An acceptor in a cubic valence band under uniaxial strain

The Luttinger parameters are γ₁ = 1, γ₂ = 0.3 and γ₃ = 0.35. With spin-3/2 matrices J, in effective atomic units, H = 0.875p² − 0.3Σ_a p_a²J_a² − 0.35Σ_(a<b) p_ap_b(J_aJ_b + J_bJ_a) + 0.25J_z² − 1/r. Enclose E, the lowest level with F_z = L_z + J_z ≡ 1/2 mod 4 and odd parity, in the 3D continuum.

Bounds, including intermediate ones, are rounded outwards (lower ones down, upper ones up). Gaps and percentages come from the printed numbers.

The bands' inverse masses are 0.4 and 1.6 along [001], and 0.3 and 1.7 along [111]. At p = 0 the states J_z = 3/2, 1/2, −1/2, −3/2 have energies 0.5625, 0.0625, 0.0625 and 0.5625, so the lowest edge is E₀ = 0.0625. The kinetic energy is ½p·Gp for a 12×12 matrix G, whose symmetric choice has eigenvalues −0.3223 (×4), 1.272 (×4), 1.45 (×2) and 2.65 (×2). The momenta commute, so 0.48iε_abc J_c + 0.07iε_abc J_c³ can be added to G_ab for free, which makes them 0.2920 (×4), 0.3043 (×4), 0.59875 (×2) and 4.20875 (×2).

The kinetic energy is at least 0.1455p², and the sector's lowest Coulomb level has n = 2, so E ≥ −1/(2·0.291·2²) + 0.0625 ≥ −0.3671. From above, the trial function r e^(−λr) with nℓ, m, spin = 2p, 1, −1/2 has ⟨H⟩ = 0.44λ² − 0.5λ + 0.0625, and λ = 0.57 gives E ≤ −0.0795.

To prove E ≥ ε, show that H − ε has no negative eigenvalue. For a share t of the kinetic energy, write H − ε = [t(p² + λ²)/2 − 1/r] + W. The bracket is diagonal in the Sturmians, which are Coulomb functions with the common exponent λ and ⟨1/r⟩ = 1. Its entries are tλn − 1, with n = radial nodes + ℓ + 1, so only the first few are negative. W is a sum of squares ‖Xψ‖². Projecting each Xψ on a few Sturmians can only lower it, and leaves a finite matrix (Bazley–Fox).

Now every square is projected on n ≤ N + 1 and ℓ ≤ max ℓ + 1. The upper bound is Rayleigh–Ritz's on n ≤ N, with its own λ, and both are checked in interval arithmetic.
N | max ℓ | functions | λ | t | lower | upper | gap/binding | seconds, given λ
2 | 1 | 3 | 1.4 | 0.27 | −0.210 | −0.095 | 0.53 | 0.1
3 | 2 | 6 | 1.3 | 0.27 | −0.171 | −0.107 | 0.29 | 0.2
4 | 3 | 16 | 1.3 | 0.26 | −0.1605 | −0.1511 | 0.043 | 0.2
6 | 5 | 47 | 1.5 | 0.19 | −0.15697 | −0.15551 | 0.0067 | 0.2
8 | 6 | 89 | 1.5 | 0.19 | −0.15641 | −0.15605 | 0.0016 | 0.3
11 | 7 | 212 | 2 | 0.1 | −0.156221 | −0.156164 | 2.6e-4 | 0.4
15 | 8 | 356 | 2 | 0.1 | −0.1561941 | −0.1561858 | 3.8e-5 | 0.9
19 | 9 | 690 | 2.5 | 0.069 | −0.1561890 | −0.1561876 | 6.4e-6 | 3
The binding energy obeys 0.2186876 ≤ E₀ − E ≤ 0.2186890, and relative gaps use its lower end. The earlier lower bound falls short of the best upper one by 96.4% (G's least eigenvalue).

At N = 11 and ε = −0.156221, W = ½p·(G − 0.1)p + diag(0.518721, 0.018721, 0.018721, 0.518721).

Keeping only the lowest angular momenta, at N = 11 and the same λ, with t searched afresh:
max ℓ | its weight in ψ at N = 19 (uncertified) | lower | upper
1 | 0.9464 | −0.219 | −0.109
3 | 0.0529 | −0.15696 | −0.15552
5 | 7.0e-4 | −0.156237 | −0.156138

The best Ritz function's moments (uncertified), with the first trial's in brackets, are ⟨1/r⟩ ≈ 0.560 (0.285), ⟨r⟩ ≈ 2.38 (4.39), ⟨p²⟩ ≈ 1.37 (0.325), ⟨J_z⟩ ≈ −0.287 (−0.500) and ⟨J_z²⟩ ≈ 0.496 (0.250).

Other levels, bounded the same way:
sector | level | lower | upper | level − E ≥ | ≤
F_z ≡ 3/2 mod 4, even | 1 | −0.3989 | −0.3974 | −0.2428 | −0.2412
F_z ≡ 1/2 mod 4, even | 1 | −0.71997 | −0.71934 | −0.56379 | −0.56315
F_z ≡ 3/2 mod 4, odd | 1 | −0.14425 | −0.14424 | 0.01193 | 0.01195

The sector's lowest level of H + gJ_z² is concave in g, and its slope is the mean ⟨J_z²⟩. So the chords between lower bounds at ±g and E ≤ −0.1561876 enclose that mean.
g | lower at g | lower at −g | mean ≥ | ≤
0.07 | −0.1242469 | −0.1944792 | 0.456 | 0.548
0.007 | −0.1527499 | −0.1596910 | 0.4911 | 0.5005
0.0008 | −0.1557928 | −0.1565860 | 0.4935 | 0.4980